Thermal correlation of the spin-½ XYZ model on the square-kagome lattice at T = 25

The infinite square-kagome lattice has sites A to F in each cell (x,y). The bonds are A–B, A–C, A–D, A–F(0,−1), B–C(1,0), B–E, B–F(0,−1), C–D, C–E(−1,0), D–E, D–F, E–F and their translates, where a bare letter means cell 0. Each site has Pauli matrices X, Y, Z, and H is the sum of XᵢXⱼ + 2 YᵢYⱼ + 3 ZᵢZⱼ over bonds. Bound ⟨Z₁Z₂⟩, where spin 1 is on A and spin 2 is on B, in any equilibrium state at temperature T = 25 that has all of H's symmetries.

Bounds are rounded outwards (lower ones down, upper ones up), unless marked "about". Gaps come from the printed numbers.

In equilibrium no local operator a can lower the free energy, which gives the energy–entropy balance ⟨a†[H,a]⟩/T ≥ ⟨a†a⟩ ln(⟨a†a⟩/⟨aa†⟩). The right side is convex, and so at least its tangent (1 + t)⟨a†a⟩ − c⟨aa†⟩ whenever c ≥ eᵗ.

Number the nearby sites 3 = C, 4 = D, 5 = F(0,−1), 6 = C(1,0), 7 = E. Then [H, X₁] = −4iZ₁Y₂ + 6iY₁Z₂ − 4iZ₁Y₃ + 6iY₁Z₃ − 4iZ₁Y₄ + 6iY₁Z₄ − 4iZ₁Y₅ + 6iY₁Z₅ and [H, Z₁] = −2iY₁X₂ + 4iX₁Y₂ − 2iY₁X₃ + 4iX₁Y₃ − 2iY₁X₄ + 4iX₁Y₄ − 2iY₁X₅ + 4iX₁Y₅, and so on. Symmetry, with complex conjugation, reduces the averages needed below to m₁ = ⟨Z₁Z₂⟩, m₂ = ⟨X₁X₂⟩, m₃ = ⟨Y₁Y₂⟩, m₄ = ⟨Y₁Y₃⟩, m₅ = ⟨Z₁Z₃⟩, m₆ = ⟨Y₂Y₃⟩, m₇ = ⟨Y₂Y₄⟩, m₈ = ⟨Z₂Z₃⟩, m₉ = ⟨Z₂Z₄⟩, m₁₀ = ⟨X₁X₃⟩, m₁₁ = ⟨X₂X₃⟩ and m₁₂ = ⟨X₂X₄⟩. Each inequality is scaled to whole numbers.

For a lower bound:
a = −iY₂ + X₁Z₂ + iY₁ − Z₁X₂ has ⟨a†a⟩ = 4 − 4m₁ − 4m₂ − 4m₃, ⟨aa†⟩ = 4 + 4m₁ + 4m₂ − 4m₃ and ⟨a†[H,a]⟩ = 32 − 56m₁ − 40m₂ − 48m₃ − 16m₄ − 24m₅ + 16m₆ + 16m₇ + 24m₈ + 24m₉ − 8m₁₀ + 8m₁₁ + 8m₁₂, and with t = 1, c = 11/4 gives 107 + 419m₁ + 435m₂ − 123m₃ − 16m₄ − 24m₅ + 16m₆ + 16m₇ + 24m₈ + 24m₉ − 8m₁₀ + 8m₁₁ + 8m₁₂ ≥ 0.
a = −iY₂ − X₁Z₂ − iY₁ − Z₁X₂ has ⟨a†a⟩ = 4 − 4m₁ + 4m₂ + 4m₃, ⟨aa†⟩ = 4 + 4m₁ − 4m₂ + 4m₃ and ⟨a†[H,a]⟩ = 16 − 40m₁ + 8m₂ − 48m₄ − 24m₅ − 16m₆ − 16m₇ + 24m₈ + 24m₉ − 24m₁₀ − 8m₁₁ − 8m₁₂, and with t = 1, c = 11/4 gives 91 + 435m₁ − 467m₂ + 75m₃ − 48m₄ − 24m₅ − 16m₆ − 16m₇ + 24m₈ + 24m₉ − 24m₁₀ − 8m₁₁ − 8m₁₂ ≥ 0.
The positive operator (1 + Z₂Z₅)(1 + Z₁Z₅) gives 1 + m₁ + 2m₅ ≥ 0.
The positive operator (1 + Y₂Y₅)(1 + Y₁Y₅) gives 1 + m₃ + 2m₄ ≥ 0.
The positive operator (1 + X₂X₅)(1 + X₁X₅) gives 1 + m₂ + 2m₁₀ ≥ 0.
Added with weights 1, 1, 24, 32, 16, these make 270 + 878m₁ − 16m₂ − 16m₃ + 48m₈ + 48m₉ ≥ 0. As no m exceeds 1 in size, m₁ ≥ −199/439, about −0.453.

For an upper bound:
a = X₁X₂ + Y₁Y₂ has ⟨a†a⟩ = 2 − 2m₁, ⟨aa†⟩ = 2 − 2m₁ and ⟨a†[H,a]⟩ = −24m₁ − 4m₂ − 8m₃ − 16m₄ − 24m₅ + 24m₈ + 24m₉ − 8m₁₀, and with t = 0, c = 1 gives −6m₁ − m₂ − 2m₃ − 4m₄ − 6m₅ + 6m₈ + 6m₉ − 2m₁₀ ≥ 0.
a = −iY₂ + Z₁X₂ has ⟨a†a⟩ = 2 + 2m₁, ⟨aa†⟩ = 2 − 2m₁ and ⟨a†[H,a]⟩ = −12 − 24m₁ − 8m₂ − 4m₃ − 16m₄ − 36m₅ − 12m₈ − 12m₉ − 8m₁₀, and with t = 1/2, c = 5/3 gives −11 − 547m₁ − 24m₂ − 12m₃ − 48m₄ − 108m₅ − 36m₈ − 36m₉ − 24m₁₀ ≥ 0.
The positive operator (1 + Z₂Z₅)(1 + Z₁Z₅) gives 1 + m₁ + 2m₅ ≥ 0.
The positive operator (1 + Y₂Y₅)(1 + Y₁Y₅) gives 1 + m₃ + 2m₄ ≥ 0.
The positive operator (1 + X₂X₅)(1 + X₁X₅) gives 1 + m₂ + 2m₁₀ ≥ 0.
Added with weights 6, 1, 69, 23, 17, these make 98 − 514m₁ − 13m₂ − m₃ − 26m₄ − 6m₅ − 2m₁₀ ≥ 0. As no m exceeds 1 in size, m₁ ≤ 73/257, about 0.284.

Imposing this for every a on k connected sites, at 12 equally spaced t up to ±0.6875, with stationarity and positive density matrices on k + 1 sites, is a semidefinite program. Gaps are relative to the size of a 14-site cluster's uncertified −0.11.
k | shapes of k sites | unknown averages | m₁ ≥ | m₁ ≤ | gap | time
1 | 2 | 6 | −1.000 | 1.000 | 1818% | 0.2 s
2 | 2 | 21 | −0.319 | 0.032 | 319% | 0.2 s
3 | 6 | 228 | −0.182 | −0.044 | 125% | 11 s

At k = 3, the range is [−1.000, 1.000] without the balance inequalities, [−0.363, −0.027] with only the negative t, [−0.183, −0.041] with only the positive t, and [−0.186, −0.043] with four t up to ±0.5625. Leaving out stationarity changes neither end by as much as 0.001. At other temperatures, with the t spaced to suit, it is [−0.034, −0.025] at T = 100, [−0.075, −0.040] at T = 50, [−0.422, 0.025] at T = 25/2 and [−0.733, 0.207] at T = 25/4.